A moment bootstrap for the t–J–V model on the chain at n = 5/6

Spin-½ electrons move on an infinite one-dimensional lattice, and the operators c are projected so that no site is doubly occupied. The bonds are j–(j+1). Each site has two bonds.

  H = Σ_bonds [−t T_ij + V n_i n_j + J(S_i·S_j − (1/4) n_i n_j)],

with T_ij = Σ_σ (c†_iσ c_jσ + h.c.), n_i = n_i↑ + n_i↓ and S_i the spin at i. Here t = 1, V = 0.5 and J = 1. There are n = 5/6 electrons per site, and e is the ground-state energy per site. Which families of operators raise the lower bound on e most?

Bounds on e are rounded outwards (lower ones down, upper ones up). Gaps and percentages come from the rounded bounds.

For any operators O_a, the matrix ⟨O_a† O_b⟩ is positive semidefinite. The expectation values (moments) of a ground state averaged over the symmetries of H obey this. So the least energy of all symmetric moments that do, and that have the given density, is a lower bound, which a sum of squares certifies. The equation of motion
  [c_1↑, H] = −[c_0↑ + c_2↑] + 0.25 [n_0 + n_2] c_1↑ + 0.5([S_0 + S_2]·σ c_1)↑ + 0.5 n_1 [c_0↑ + c_2↑] − (S_1·σ [c_0 + c_2])↑
suggests which O to try, with σ the Pauli matrices.

Positive density matrices on single bonds, kept throughout, give e ≥ −0.6667. At that optimum the amplitudes g = ⟨c†_i↑ c_j↑⟩ around a site have Σg² = 2 × 0.083² ≈ 0.014, within Pauli's limit ⟨n↑⟩(1 − ⟨n↑⟩) = 0.417 × 0.583 ≈ 0.243. Operators are taken from windows: those of radius 0 to 15, counted in bonds, around the sites 0 1 2 3 4 5 6 7 hold 8, 10, 12, 14, …, 36 and 38 sites. Taking as O every c_i and c†_i in the largest window gains nothing at this precision. That optimum has Σg² = 2 × 0.083² ≈ 0.014. The site is empty, spin up or spin down with probabilities 0.1667, 0.41665 and 0.41665, and Cauchy–Schwarz limits Σg² to 0.1667 × 0.41665 ≈ 0.069.

Upper bounds come from trial states. Uncorrelated sites, filled at random, have energy 25/144. A Fermi sea with one fixed spin direction on each site in a quadrupled cell (a net spin of 0.16 per site, densities that differ by up to 0.39 on equivalent sites) gives e ≤ −0.1143. Matrix-product states of bond dimension 16, 40 and 100 give e ≤ −0.4541, −0.4553 and −0.4555. A gap is the distance from a lower bound to −0.4555, relative to the energy 25/144 + 0.4555 ≈ 0.6291 gained over the uncorrelated sites.

Each round now tries every remaining family and keeps the best. One-site operators fill the window of radius 7, and the others that of radius 6, which has 19 bonds. Here a pair i, j is a bond; a triple i, j, k is any three connected sites; l is two bonds from i; ñ_i = n_i − 2/3. Adjoints and all spin components are included. The 5-site ρ is the density matrix of the sites 0 1 2 3 4. A ground state also has ⟨[H, O]⟩ = 0, which is tried for number-conserving O of low degree whose equation needs no new moments. Trials above a size limit were skipped. Each entry is the rise of the rounded lower bound, in percent of the distance 0.2112 from −0.6667 to the upper bound, and 0 stands for anything under 0.05.
family | new moments at first | round 1 | round 2 | round 3 | round 4 | round 5
{n_i, S_i, c†_i c_j} | 148 | 2.0 | 3.4 | 0.5 | 0.3 | kept
c_i c_j | 36 | 0 | 0 | 0 | 0 | 0
ñ_i c_j | 107 | 0 | 1.2 | 0.8 | not tried | not tried
S_i c_j | 159 | 68.3 | 7.8 | kept | kept | kept
ñ_i ñ_j | 19 | 0 | 0 | 0 | 0 | 0
c†_i c_j c_k | 593 | 0 | 3.0 | 1.4 | kept | kept
c†_i c_l | 67 | 0 | 0 | 0 | 0 | 0.1
S_i S_l | 52 | 0 | 0 | 0 | 0 | 0
5-site ρ | 283 | 81.1 | kept | kept | kept | kept
⟨[H, O]⟩ = 0 | 0 | no equations | 0 | 0 | 0 | 0.1
Once 5-site ρ is in, the gain from c†_i c_j c_k grows from 0% to 3.0%. Most of what S_i c_j offered in round 1 is also supplied by 5-site ρ. Most of what {n_i, S_i, c†_i c_j} offered in round 2 is also supplied by S_i c_j.

In the ladder each row adds to those above it. The last columns are some uncertified means at one optimum. Sums and limits use their unrounded values.
added | moments | largest matrix | seconds for this solve alone | lower bound | gap | T_ij | S_i·S_j | Σg² | its Cauchy–Schwarz limit
bonds only | 4 | 2 | <0.1 | −0.6667 | 34% | 0.333 | −0.500 | 0.014 | 0.069
c_i | 40 | 38 | <0.1 | −0.6667 | 34% | 0.333 | −0.500 | 0.014 | 0.069
5-site ρ | 323 | 38 | 0.3 | −0.4955 | 6.4% | 0.325 | −0.337 | 0.013 | 0.069
S_i c_j | 461 | 76 | 0.8 | −0.4790 | 3.7% | 0.317 | −0.328 | 0.013 | 0.069
c†_i c_j c_k | 1280 | 184 | 18 | −0.4760 | 3.3% | 0.316 | −0.327 | 0.012 | 0.069
{n_i, S_i, c†_i c_j} | 1406 | 184 | 19 | −0.4754 | 3.2% | 0.314 | −0.328 | 0.012 | 0.069
c†_i c_l | 1558 | 184 | 22 | −0.4752 | 3.1% | 0.314 | −0.328 | 0.012 | 0.069
all the others at once | 2118 | 222 | 31 | −0.4746 | 3.0% | 0.314 | −0.328 | 0.012 | 0.069
A spin with two neighbours has Σ_j S_i·S_j ≥ −1. In the row 'c_i', a site holds a spin with probability 0.833, which allows −0.833, yet the sum is −1.000. The later rows respect this to 0.01.

From the bound −0.4752 after round 5, leaving out 5-site ρ costs 0.0234; S_i c_j costs 0.0060; c_i costs 0.0060; c†_i c_j c_k costs 0.0024; {n_i, S_i, c†_i c_j} costs 0.0008; c†_i c_l costs 0.0002.

The gap 0.0191 of the best bound splits among the terms of H by the difference of their uncertified means:
term | coefficient per site | mean in the bound | in the best trial state | part of the gap
T_ij | −1 | 0.3136 | 0.3123 | 0.0013
S_i·S_j | 1 | −0.3278 | −0.3106 | 0.0172
n_i n_j | 0.25 | 0.6672 | 0.6692 | 0.0005
These approximate parts add up to 0.0190.

Result: −0.4746 ≤ e ≤ −0.4555, a gap of 3.0%. The best mean-field energy found, −0.1143, is too high by 0.3412 to 0.3603.